A renormalized lower bound for a spin-½ chain with XX, XZ, ZX and YY terms

Each site n ∈ ℤ has a spin ½, with Pauli matrices Xₙ, Yₙ, Zₙ, and

H = Σₙ [XₙXₙ₊₁ − 0.5 (XₙZₙ₊₁ + ZₙXₙ₊₁) + 0.5 YₙYₙ₊₁].

Bound the ground-state energy per site, e, by consistent marginals that a matrix-product tensor compresses.

Bounds are rounded outwards (lower ones down, upper ones up). Gaps come from the printed numbers.

Turning every second spin by π about y makes the summand −XₙXₙ₊₁ + 0.5 (XₙZₙ₊₁ + ZₙXₙ₊₁ + YₙYₙ₊₁), and all below is in that frame. Take the matrix-product state with A(↑) = [[12, 2], [2, −2]] and A(↓) = [[−8, 3], [3, 1]]. On the entries 11, 12, 22 of a symmetric M, its transfer map M → ΣAMAᵀ is [[208, 0, 13], [0, −19, −1], [13, −2, 5]], with leading eigenvalue 208.83. Contracting with the fixed point [[0.940, −0.0003], [−0.0003, 0.060]] (shown rounded) on both sides gives ⟨XₙXₙ₊₁⟩ = 0.85623, ⟨XₙZₙ₊₁⟩ = −0.30632, ⟨ZₙXₙ₊₁⟩ = −0.30632 and ⟨YₙYₙ₊₁⟩ = −0.12595, so e ≤ −1.2255. Bond dimension χ = 16 gives e ≤ −1.225620. The best product state found has −1.207107, which puts the correlation energy at about 0.018513. Gaps to −1.225620, in brackets below, are fractions of that.

Minimizing the energy over density matrices of a window whose left and right marginals agree gives e ≥ −1.50001 on 2 sites (15×), −1.245 on 3 (105%), −1.245 on 4 (105%), −1.2281 on 5 (13%), −1.2281 on 6 (13%) and −1.22601 on 7 (2.1%), the last in 3 s.

Beyond six sites, keep only ω = (1⊗W⊗1)ρ(1⊗W⊗1)ᵀ, of side 4χ², where W sends the inner spins to the product of their matrices: ↑↑ → [[148, 20], [20, 8]], ↑↓ → [[−90, 38], [−22, 4]], ↓↑ → [[−90, −22], [38, 4]], ↓↓ → [[73, −21], [−21, 10]], and so on. If R and L multiply in one more spin's matrix on the right and on the left, the next length's ω′ ⪰ 0 has tr_right ω′ = (1⊗R)ω(1⊗R)ᵀ and tr_left ω′ = (L⊗1)ω(L⊗1)ᵀ. The true state meets all these conditions whatever the tensor, so each entry below is a lower bound on e. A column ends when it stalls, closes the gap or grows costly.

sites | side of ρ | the tensor above | a χ = 3 tensor with energy −1.225619 | a χ = 4 tensor with energy −1.225620
8 | 256 | −1.22601 (2.1%), 0.4 s | −1.22601 (2.1%), 0.8 s | −1.22601 (2.1%), 4 s
12 | 4096 | −1.22587 (1.4%), 0.6 s | −1.225639 (0.10%), 2 s | −1.225635 (0.081%), 20 s
16 | 65536 | −1.22587 (1.4%), 0.8 s | −1.225630 (0.054%), 4 s | −1.225624 (0.022%), 36 s
24 | 2²⁴ | not run | −1.225630 (0.054%), 8 s | −1.225625 (0.027%), 66 s

Compression leaves a gap of 0.000004 at best in this table, 98 times smaller than the 0.000390 of seven full sites. A random χ = 2 tensor gives −1.22590 (1.5%) on 12 sites. Altogether −1.225624 ≤ e ≤ −1.225620. The lower bound comes from the table's entry for 16 sites and χ = 4, and the upper from the state with χ = 16, by separate certificates that are not printed.

uncertified mean, in the turned frame | optimum on 16 sites, χ = 4 | a trial state of large χ
XₙXₙ₊₁ | 0.8574 | 0.8574
XₙZₙ₊₁ | −0.3040 | −0.3040
ZₙXₙ₊₁ | −0.3040 | −0.3040
YₙYₙ₊₁ | −0.1285 | −0.1284